Closed-form bounds for a benzenoid C₃₁H₁₇ radical of eight rings in the Hubbard model

The molecule is C₃₁H₁₇, with the SMILES [CH]1C=C2C3=CC4=CC=CC=C4C4=C5C=CC=CC5=CC(=C34)C3=C2C2=C1C=CC=C2C=C3. Its 31 carbons, numbered in that order, have one π orbital each, and the 38 bonds are 1–2–…–21, 22–23–…–31, 1–25, 3–23, 4–21, 6–11, 12–21, 13–18, 20–22, 22–31 and 24–29. The Hamiltonian is H = −t Σ hᵢⱼ + U Σ nᵢ↑nᵢ↓, where hᵢⱼ = Σσ (c†ᵢσ cⱼσ + h.c.) hops along a bond. Here t = 1 and U = 2, so energies are in units of t.

We bracket E₀, the lowest energy of this finite lattice model with 31 π electrons, from the bond graph and its spectrum. Working figures are rounded, while bounds come from interval arithmetic.

Bounds are rounded outwards (lower ones down, upper ones up), and working figures to the nearest. Gaps and percentages come from the printed bounds.

The graph is bipartite, with the 16 atoms 1, 3, 5, 7, 9, 11, 13, 15, 17, 19, 21, 22, 24, 26, 28 and 30 on one sublattice and 15 on the other, so by Lieb's theorem the ground state has spin 1/2. Its adjacency matrix A has one zero eigenvalue, and the others are ±x, where y = x² solves y¹⁵ − 38y¹⁴ + 644y¹³ − … − 5472 = 0. So x = 2.661992, 2.418969, 2.158096, 2.017190, 1.835438, 1.606061, 1.500490, 1.390730, 1.163558, 1.145658, 1 (twice), 0.903501, 0.640145 and 0.556404. Dropping the repulsion gives E₀ ≥ −2Σx ≥ −43.997.

Langer and Mattis's bound splits H − 15.5 by spin, into two copies of Tσ + 0.5Σsᵢ(nᵢσ − ½), where Tσ is one spin's hopping and sᵢ = 2nᵢ,−σ − 1 = ±1 is conserved. With s the diagonal matrix of those signs, each is at least −½tr√(A² + 0.25 − 0.5(As + sA)). Changing sign on one sublattice reverses only the last term, so by concavity it can be dropped:
E₀ ≥ 15.5 − tr√(A² + 0.25) ≈ 15.5 − 2(2.708542 + 2.470103 + 2.215260 + 2.078234 + 1.902323 + 1.682092 + 1.581604 + 1.477880 + 1.266439 + 1.250013 + 2×1.118034 + 1.032625 + 0.812272 + 0.748054) − 0.5 = −31.923018, and the certified bound is E₀ ≥ −31.924.

Counting closed walks avoids the eigenvalues. From tr A² = 76, Jensen's inequality gives E₀ ≥ 15.5 − 31√(76/31 + 0.25) ≥ −35.454. The graph has 38 bonds, 59 two-bond paths, 94 three-bond paths, 14 three-armed stars and eight 6-cycles, so tr A⁴ = 2×38 + 4×59 = 312 and tr A⁶ = 2×38 + 12×59 + 6×94 + 12×14 + 12×8 = 1612. The Gauss rule with these moments of y = x² has nodes at the roots of 974y² − 6565y + 6292, 1.15703 and 5.58321, with weights 21.93304 and 9.06696. It can only overestimate √(y + 0.25), whose fourth derivative is negative, so E₀ ≥ −32.416, which recovers 86% of the 3.530 that Jensen lost.

For upper bounds, let the two spins fill the negative levels of −A with opposite staggered potentials ±Δ. At Δ = 0.2, with ω = √(x² + Δ²), each eigenvalue ±x contributes −x²/ω to the hopping energy and Δ/ω to the total staggered moment.

x | eigenvalues | ω | x²/ω | Δ/ω
2.661992 | 2 | 2.669 | 2.655 | 0.075
2.418969 | 2 | 2.427 | 2.411 | 0.082
2.158096 | 2 | 2.167 | 2.149 | 0.092
2.017190 | 2 | 2.027 | 2.007 | 0.099
1.835438 | 2 | 1.846 | 1.825 | 0.108
1.606061 | 2 | 1.618 | 1.594 | 0.124
1.500490 | 2 | 1.514 | 1.487 | 0.132
1.390730 | 2 | 1.405 | 1.377 | 0.142
1.163558 | 2 | 1.181 | 1.146 | 0.169
1.145658 | 2 | 1.163 | 1.129 | 0.172
1.000000 | 4 | 1.020 | 0.980 | 0.196
0.903501 | 2 | 0.925 | 0.883 | 0.216
0.640145 | 2 | 0.671 | 0.611 | 0.298
0.556404 | 2 | 0.591 | 0.524 | 0.338
0.000000 | 1 | 0.200 | 0.000 | 1.000

The hopping energy is −43.516, and the moment per atom is m = 0.1896. Each atom's double occupancy is (1 − mᵢ²)/4, and uneven moments only lower the total, so this spin-density wave's repulsion is at most 15.5(1 − m²) ≈ 14.943, and E₀ ≤ −28.572. A self-consistent unrestricted determinant reaches −28.613, with |n↑ − n↓| = 0.27 (5, 19), 0.26 (26, 28), 0.25 (1, 30), 0.20 (3, 22), 0.18 (2, 31), 0.16 (27), 0.14 (7, 17), 0.13 (4, 20), 0.12 (9, 10, 12, 14, 15, 25, 29), 0.11 (23), 0.10 (8, 11, 13, 16) and 0.09 (6, 18, 21, 24) on the atoms in brackets.

A product of singlets puts the six-electron ground state on the hexagons {3, 4, 20, 21, 22, 23}, {6, 7, 8, 9, 10, 11}, {13, 14, 15, 16, 17, 18} and {24, 25, 26, 27, 28, 29} (at most −5.4094 each) and the two-electron one on 1–2 and 30–31 (1 − √5 = −1.2361 each), and leaves one electron on each of atoms 5, 12 and 19. The other 12 bonds average to zero, so E₀ ≤ −24.109.

With the unrestricted determinant, −31.924 ≤ E₀ ≤ −28.613, a gap of 12% of that state's binding energy from separate atoms. The ground state is also a trial state at any other U′, with energy E₀ + (U′ − 2)D, where D = Σ⟨nᵢ↑nᵢ↓⟩. Langer and Mattis's bound is −43.997 at U′ = 0 and −20.378 at U′ = 5.5, so (−20.378 + 28.613)/3.5 ≤ D ≤ (−28.613 + 43.997)/2. The mean double occupancy D/31 therefore lies between 0.075 and 0.249.